Cutting planes from counting electrons and coupling spins: 8 electrons in 7 orbitals of [CH₂=CHCH₂···H···NO]⁻ with H1 1.21 Å from C2 and 1.46 Å from N

The reacting complex [CH₂=CHCH₂···H···NO]⁻, with H1 1.21 Å from C2 and 1.46 Å from N, in a straight line. Bond lengths in Å: N–O 1.20. We keep 8 electrons in 7 localized RHF/6-31G orbitals, and freeze the other 32. Filled in the mean field: 1 = σ(N–O), 2 = σ(H1–C2), 3 = π(N–O), 4 = p(N). Empty: 5 = π*(N–O), 6 = σ*(H1–C2), 7 = σ*(N–O).

H = Σ h_pq E_pq + ½ Σ (pq|rs)(E_pq E_rs − δ_qr E_ps), where E_pq = a_p†a_q + b_p†b_q, and a and b annihilate up and down electrons. Our bounds are for this finite model, defined by these rounded integrals, with h_pq = h_qp, (pq|rs) = (qp|rs) = (rs|pq) and all others zero. Repulsion integrals under 8 were replaced by their mean field. All energies are in millihartree.
h11 = −4584, h22 = −2386, h33 = −3317, h44 = −3276, h55 = −3202, h66 = −1983, h77 = −3056, h12 = −18, h14 = 10, h16 = 16, h17 = −81, h24 = 118, h26 = −293, h35 = −124, h46 = −243, h47 = −9, h56 = −1, h67 = −9
(11|11) = 905, (11|22) = 222, (11|33) = 624, (11|44) = 544, (11|55) = 614, (11|66) = 310, (11|77) = 796, (22|22) = 630, (22|33) = 207, (22|44) = 272, (22|55) = 232, (22|66) = 571, (22|77) = 226, (33|33) = 577, (33|44) = 428, (33|55) = 544, (33|66) = 271, (33|77) = 587, (44|44) = 659, (44|55) = 547, (44|66) = 386, (44|77) = 561, (55|55) = 623, (55|66) = 326, (55|77) = 621, (66|66) = 628, (66|77) = 322, (77|77) = 766
(13|13) = 62, (14|14) = 32, (15|15) = 27, (17|17) = 201, (24|24) = 9, (26|26) = 132, (34|34) = 11, (35|35) = 171, (37|37) = 28, (45|45) = 25, (46|46) = 53, (47|47) = 32, (56|56) = 8, (57|57) = 41, (67|67) = 9
(11|12) = 9, (11|16) = 10, (11|17) = −53, (11|26) = 49, (11|35) = −39, (11|46) = 86, (11|47) = 12, (22|12) = −8, (22|14) = −8, (22|16) = −13, (22|17) = 21, (22|24) = −17, (22|26) = −15, (22|35) = 29, (22|46) = −72, (22|47) = −8, (33|17) = −68, (33|26) = 40, (33|35) = −81, (33|46) = 54, (44|14) = 8, (44|17) = 122, (44|26) = 71, (44|35) = 121, (44|46) = 89, (44|67) = 14, (55|17) = 34, (55|26) = 53, (55|35) = 40, (55|46) = 79, (66|12) = −9, (66|14) = −12, (66|16) = −15, (66|17) = 50, (66|24) = −32, (66|26) = 68, (66|35) = 58, (66|46) = −55, (66|47) = −13, (77|16) = 10, (77|17) = −15, (77|26) = 52, (77|35) = −11, (77|46) = 89, (77|47) = 9
(13|37) = −11, (13|57) = 43, (14|16) = 11, (14|47) = 29, (14|67) = 12, (15|37) = 26, (15|57) = 8, (16|47) = 11, (17|26) = 12, (17|35) = 143, (17|46) = 30, (17|67) = 9, (24|26) = −29, (24|46) = 13, (26|35) = 14, (26|46) = −8, (34|45) = 16, (35|46) = 23, (35|67) = 9, (47|67) = 11

How far can a lower bound on the energy E of the lowest singlet be raised by linear inequalities that can be derived by hand, with no new matrix conditions? The variational 2-RDM (two-electron reduced density matrix) lower bound, or bootstrap, is a semidefinite program. Its unknowns are the one- and two-body moments (expectation values), and it minimizes ⟨H⟩ under conditions that the true state meets. The moments that it finds, the minimizer, need not be those of any state. They can be taken real, and averaged over spin rotations. We start with the sum rules ⟨N⟩ = 8, ⟨E_pq N⟩ = 8⟨E_pq⟩ and ⟨S²⟩ = 0, and with ⟨O†O⟩ ≥ 0 for every O that removes two electrons (the P condition), adds two (Q) or moves one (G). At each step we try several further conditions, and keep the cheapest that gains at least two thirds as much as the best.

For orbital 1, say, α1 = a1†a1, β1 = b1†b1, α1′ = 1 − α1, n1 = E11, m1 = 2 − n1, S1 is its spin, and z1, s1 and d1 project on zero, single and double occupation. A configuration lists the number of electrons in each orbital. The upper bound comes from a truncated configuration-interaction (CI) trial state, here multireference CISD (up to two electrons moved from 2222000 or 2202200), at −15479.953. Its main configurations, with their weights rounded down, are 2222000 94.2%, 2202200 3.0%, 1212101 0.97%, 2022020 0.48%, 2212100 0.37%, 0222002 0.34%. We build several such states with the help of full CI, which is affordable here, and pick one with a small error. Full CI also guides the search, by showing how much is left to gain. Numbers are computed in floating point unless they are called proved. Proved bounds are rounded outwards. Unproved energies and gains can be off by 1 in their last digit, as we round them so that they add up. Working uses the printed numbers, an expectation value given without working uses the unrounded moments, and a 0 may be a small number rounded.

Step 1. P, Q and G give −15487.652, which leaves a gap of 7.699. We show a few of the moments, rounded, in units of 10⁻⁴. We mostly pick ones that differ a lot from the trial state's, or that a test below depends on.
moment | meaning | trial state | minimizer
d7 | σ*(N–O) doubly occupied | 42 | 63
m4 | holes in p(N) | 67 | 181
m2n6 | holes in σ(H1–C2) times electrons in σ*(H1–C2) | 202 | 269
m4n6 | holes in p(N) times electrons in σ*(H1–C2) | 36 | 216
n5n6 | electrons in π*(N–O) times electrons in σ*(H1–C2) | 17 | 226
S3·S7 | spin correlation of π(N–O) and σ*(N–O) | 22 | 42
E51E73 | electrons from σ(N–O) to π*(N–O) and from π(N–O) to σ*(N–O) | 291 | 45
Against the trial state, the minimizer changes the terms of H that move no electrons by +11.46. Among the others, it saves most on moving two electrons from σ(N–O) and π(N–O) to π*(N–O) and σ*(N–O) (−3.35), then a pair from σ(N–O) to σ*(N–O) (−2.50), then a pair from π(N–O) to π*(N–O) (−2.36).
With K = n5 + n6 + n7 electrons excited, ⟨K(K − 1)⟩/⟨K⟩ would be 1 for double excitations alone. It is 1.01 in the trial state and 1.62 in the minimizer, whose excitations come in larger bunches.

To find the numbered tests, we scan thousands of simple inequalities at the minimizer, and pick a few that it breaks, favouring short ones with a large estimated gain. For contrast, we sometimes add one that it meets.

(1) X = α2′ + α4′ − α6 takes integer values, so X(X − 1) ≥ 0.
⟨½X(X − 1)⟩ = ⟨α6 + α2′α4′ − α2′α6 − α4′α6⟩ = 82 + 30 − 68 − 55 = −11, which is impossible. The trial state gives 0.4.

(2) The spin of π(N–O) can couple to σ*(N–O) only while that holds one electron, and S3·S7 is −¾ in a singlet and ¼ in a triplet. So S3·S7 ≤ ¼ s7.
⟨¼ s7 − S3·S7⟩ = ¼(96) − 42 = −18, which is impossible. The trial state gives 4.1. Mixing in 18/22.1 ≈ 81% of the trial state would repair it, so alone it can close at most that much of the gap.

(3) W = 3 S1·S7 + 2 S5·S7 vanishes unless σ*(N–O) has an unpaired electron. If only orbital 1 has one too, W ≥ −9/4, and if only 5 has, W ≥ −3/2. If both have, W is 5/4 in the quartet and −5/4 ± ½√7 in the doublets. So, rounding down, W ≥ −(21/8) s7.
⟨(21/8) s7 + 3 S1·S7 + 2 S5·S7⟩ = (21/8)(96) + 3(−62) + 2(−75) = −84, which is impossible. The trial state gives 11.2.

A condition's cost is its number of Lagrange multipliers: one for an equation or inequality, and r(r + 1)/2 for each spin block with r rows, which makes 3724 for P, Q and G. Its gain is the rise in the bound when we add it and solve again.
condition | cost | gain
(1) alone | 1 | 0.376
(2) alone | 1 | 0.174
(3) alone | 1 | 0.332
(1), (2) and (3) | 3 | 0.842
(1) for every choice of orbitals | 35 | 0.492
(2) for every choice of orbitals | 42 | 0.269
(3) for every choice of orbitals | 210 | 0.349
We keep (1), (2) and (3), and the gap falls to 6.857.

Step 2.
moment | meaning | trial state | minimizer
z2 | σ(H1–C2) empty | 50 | 62
m1n7 | holes in σ(N–O) times electrons in σ*(N–O) | 253 | 314
m2m4 | holes in σ(H1–C2) times holes in p(N) | 1 | 139
n5n6 | electrons in π*(N–O) times electrons in σ*(H1–C2) | 17 | 207
E51E73 | electrons from σ(N–O) to π*(N–O) and from π(N–O) to σ*(N–O) | 291 | 179
⟨K(K − 1)⟩/⟨K⟩ is 1.52, against 1.01 in the trial state.

(4) X = n7 − m1, the electrons in σ(N–O) and σ*(N–O) less 2, takes integer values, so X² ≥ X.
⟨X⟩ = ⟨n7 − m1⟩ = 224 − 203 = 21
⟨X²⟩ = ⟨m1 + n7 + 2 z1 + 2 d7 − 2 m1n7⟩ = 203 + 224 + 2(47) + 2(56) − 2(314) = 5
⟨½X(X − 1)⟩ = ½(5) − ½(21) = −8, which is impossible. The trial state gives 7.3. So alone it can close at most 8/15.3 ≈ 52% of the gap.

(5) An orbital that is empty or doubly occupied acts as a spin ½ (Anderson's pseudospin), which adding a pair flips. W = ¼[(n1 − 1)(n4 − 1) + (E14² + E41²)] is a product of the pseudospins of σ(N–O) and p(N). It is ¼ or −¾ if neither is singly occupied, and otherwise 0. So W ≤ ¼(1 − s1).
⟨¼(1 − s1) − W⟩ = ⟨¼ m4 + ½ z1 − ¼ m1m4 − ½ E41²⟩ = ¼(148) + ½(47) − ¼(97) − ½(59) = 6.75, so it holds. The trial state gives 20.5.

(6) The spin of σ(H1–C2) can't pair fully with π(N–O) and π*(N–O) at once. They have spin j ≤ 1, and its product with a spin ½ is at least −(j + 1)/2. So S2·(S3 + S5) ≥ −s2.
⟨s2 + S2·S3 + S2·S5⟩ = 12 + 0 + (−21) = −9, which is impossible. The trial state gives 3.3. So alone it can close at most 9/12.3 ≈ 73% of the gap.

(7) W = S2·S5 − S2·S4 vanishes unless σ(H1–C2) has an unpaired electron. If only orbital 5 has one too, W ≥ −¾, and if only 4 has, W ≥ −¼. If both have, W is 0 in the quartet and ±½√3 in the doublets. So, rounding down, W ≥ −⅞ s2.
⟨⅞ s2 + S2·S5 − S2·S4⟩ = ⅞(12) + (−21) − 7 = −17.5, which is impossible. The trial state gives 3.3. So alone it can close at most 17.5/20.8 ≈ 84% of the gap.

A triangle inequality says that the probabilities of an occupation pattern on three spin orbitals and of its opposite have a nonnegative sum.
condition | cost | gain
(4) alone | 1 | 0.091
(6) alone | 1 | 0.026
(7) alone | 1 | 0.067
(4), (6) and (7) | 3 | 0.159
(4) for every choice of orbitals | 21 | 0.091
(5) for every choice of orbitals | 42 | 0.000
(6) for every choice of orbitals | 105 | 0.065
(7) for every choice of orbitals | 210 | 0.071
all triangle inequalities | 728 | 0.225
We keep (4), (6) and (7), and the gap falls to 6.698.

Step 3.
moment | meaning | trial state | minimizer
m2n5 | holes in σ(H1–C2) times electrons in π*(N–O) | 9 | 168
m2n6 | holes in σ(H1–C2) times electrons in σ*(H1–C2) | 202 | 265
n5n6 | electrons in π*(N–O) times electrons in σ*(H1–C2) | 17 | 225
n6n7 | electrons in σ*(H1–C2) times electrons in σ*(N–O) | 4 | 102
E71E53 | electrons from σ(N–O) to σ*(N–O) and from π(N–O) to π*(N–O) | −1805 | −1902
⟨K(K − 1)⟩/⟨K⟩ is 1.54, against 1.01 in the trial state.

(8) X = α2′ + β7 − α6 takes integer values, so X(X − 1) ≥ 0.
⟨½X(X − 1)⟩ = ⟨α6 − α2′α6 + α2′β7 − α6β7⟩ = 78 − 67 + 3 − 27 = −13, which is impossible. The trial state gives 10.4. So alone it can close at most 13/23.4 ≈ 56% of the gap.

condition | cost | gain
(8) alone | 1 | 0.082
(5) for every choice of orbitals | 42 | 0.000
(8) for every choice of orbitals | 105 | 0.113
all triangle inequalities | 728 | 0.159
We keep (8) for every choice of orbitals, and the gap falls to 6.585.

In one more step we solve with 8 conditions, but the one that we would keep narrows the gap by under 1%. We stop without it.

Erdahl's T1 condition is ⟨O†O + OO†⟩ ≥ 0 for any sum O of products of three annihilators. The three-body terms cancel. T2 is like T1, but for products of a creator followed by two annihilators. T2′ extends T2 by letting each of its two squares add its own single annihilators, on any of the same orbitals, to O.
These three additions cost 111, and close 14% of the gap. Leaving out each addition in turn would lose 0.785, 0.128 and 0.113. For comparison, P, Q and G would leave 3.076 with all of T1 at a cost of 6958, or 0.868 with all of T2′ at a cost of 74781. On top of all of T2′, our inequalities would add next to nothing.

For the conditions that we kept, the Lagrange multipliers write H as a constant plus terms with nonnegative expectation values (a sum-of-squares certificate, too long to print). Rounding them and the trial state, checking in exact arithmetic and rounding the result outwards proves −15486.539 ≤ E ≤ −15479.953.
Evaluating the certificate in the trial state shows where the remaining gap is, rounded so as to add up: 0.581 in P, 1.245 in Q, 4.231 in G, 0.133 in (1), (2) and (3), 0.171 in (4), (6) and (7) and 0.224 in (8) for every choice of orbitals. Full CI gives −15480.688, so 0.735 of the gap is the trial state's own error.